Quantum free energy of a crystal with the kagome structure at T = 1/8

An infinite planar crystal has lattice vectors (2, 0) and (0, 2) along two unit axes at 60°, with A of mass 1 at (0, 0), (1, 0), (0, 1). Each pair along a unit vector n has energy ½κ(n·(u − u′))² in its in-plane displacements, with κ = 3 at distance 1 and κ = 2 at distance √3. With ħ and Boltzmann's constant 1, bound W, the excess of the quantum over the classical free energy per mode.

Bounds are rounded outwards (lower ones down, upper ones up), and the gaps between them come from the printed numbers.

W is the mean of g = T ln(sinh y/y), y = 4√x, over the eigenvalues x = ω² of D, the matrix of force constants. As a sum of T ln(1 + x/ν²) over Matsubara frequencies ν, g(x) has derivatives of alternating sign. Since (a − b)² ≤ 2a² + 2b² for each spring, x is at most twice the highest ω² of one atom with the rest clamped, so x ≤ 22.

Each site has four springs of 3 and four springs of 2, so its own block of D has eigenvalues 9, 11 and it adds to tr D² 9² + 11² + 4×9 + 4×4 = 254.

For k = 0, 1, …, the moments mₖ = ⟨xᵏ⟩ begin 1, 10, 127, 7173/4, 26786, 413670, 208895069/32, 1673237271/16. The means of (22 − x)xᵏ begin 12, 93, 4003/4, 25331/2, 175622, 82328611/32.

A Gauss, Radau or Lobatto rule replaces the spectrum by a few weighted nodes with the same moments up to order K, fixing none, one or both ends of x's range as nodes. The others are the roots of a polynomial that is orthogonal under the weight which vanishes at those ends. The rule integrates a Hermite interpolant of g, whose remainder has one sign, so rules with a node at 0 give lower bounds and the others upper bounds.
K = 1: Lobatto gives (6/11) g(0) + (5/11) g(22), so W ≥ 0.860.
   Gauss gives g(10), so W ≤ 1.178.
K = 2: Radau gives (27/127) g(0) + (100/127) g(127/10), so W ≥ 1.073.
   Radau gives (16/19) g(31/4) + (3/19) g(22) ≈ 0.8455 + 0.2988, so W ≤ 1.145.
K = 3: Lobatto gives 0.1526 g(0) + 0.7690 g(4003/372) + 0.07843 g(22) ≈ 0 + 0.947 + 0.148, so W ≥ 1.095.
   Gauss, from the roots of 108x² − 2093x + 7214, gives 0.4702 g(4.484) + 0.5298 g(14.90) ≈ 0.332 + 0.795, so W ≤ 1.127.
K = 4: Radau, from the roots of 28856x² − 641876x + 2977223, gives 0.07496 g(0) + 0.4943 g(6.592) + 0.43070 g(15.652) ≈ 0 + 0.4478 + 0.6660, so W ≥ 1.113.
   Radau, from the roots of 10752x² − 188532x + 564451, gives 0.3983 g(3.831) + 0.57417 g(13.704) + 0.02754 g(22) ≈ 0.253 + 0.820 + 0.052, so W ≤ 1.125.
K = 5: Lobatto, from the roots of 564451x² − 11705110x + 49084244, gives 0.06048 g(0) + 0.4503 g(5.836) + 0.47763 g(14.902) + 0.01158 g(22) ≈ 0 + 0.3772 + 0.7171 + 0.0219, so W ≥ 1.1162.
   Gauss, from the roots of 178540x³ − 4959256x² + 37563956x − 65980903, gives 0.23688 g(2.5172) + 0.414424 g(9.0661) + 0.348692 g(16.193) ≈ 0.1127 + 0.4591 + 0.5503, so W ≤ 1.1221.

Gaps are relative to the last row's midpoint, W ≈ 1.12, and some odd K are skipped.
K | W ≥ | W ≤ | gap/W
6 | 1.1188 | 1.1216 | 0.25%
7 | 1.1193 | 1.1211 | 0.16%
8 | 1.11999 | 1.12087 | 0.079%
10 | 1.12031 | 1.12063 | 0.029%
12 | 1.12042 | 1.12055 | 0.012%
14 | 1.120465 | 1.120513 | 0.0043%
16 | 1.120479 | 1.120500 | 0.0019%
18 | 1.1204857 | 1.1204937 | 0.00071%
These rules and 18 exact moments took 0.4 s. The Wigner–Kirkwood series begins 10/3 − 1016/45 + 102016/315 − 27428864/4725 ≈ −5500, with growing terms. Over a range of T, K = 8 gives:
T | W ≥ | W ≤
1/2 | 0.635377 | 0.635379
1/4 | 0.903318 | 0.903418
1/8 | 1.11999 | 1.12087
1/16 | 1.2706 | 1.2728
1/32 | 1.3670 | 1.3704

The derivatives of √x alternate too, so the K = 18 rules put the zero-point energy per mode at 1.50961 ≤ ⟨ω⟩/2 ≤ 1.51022.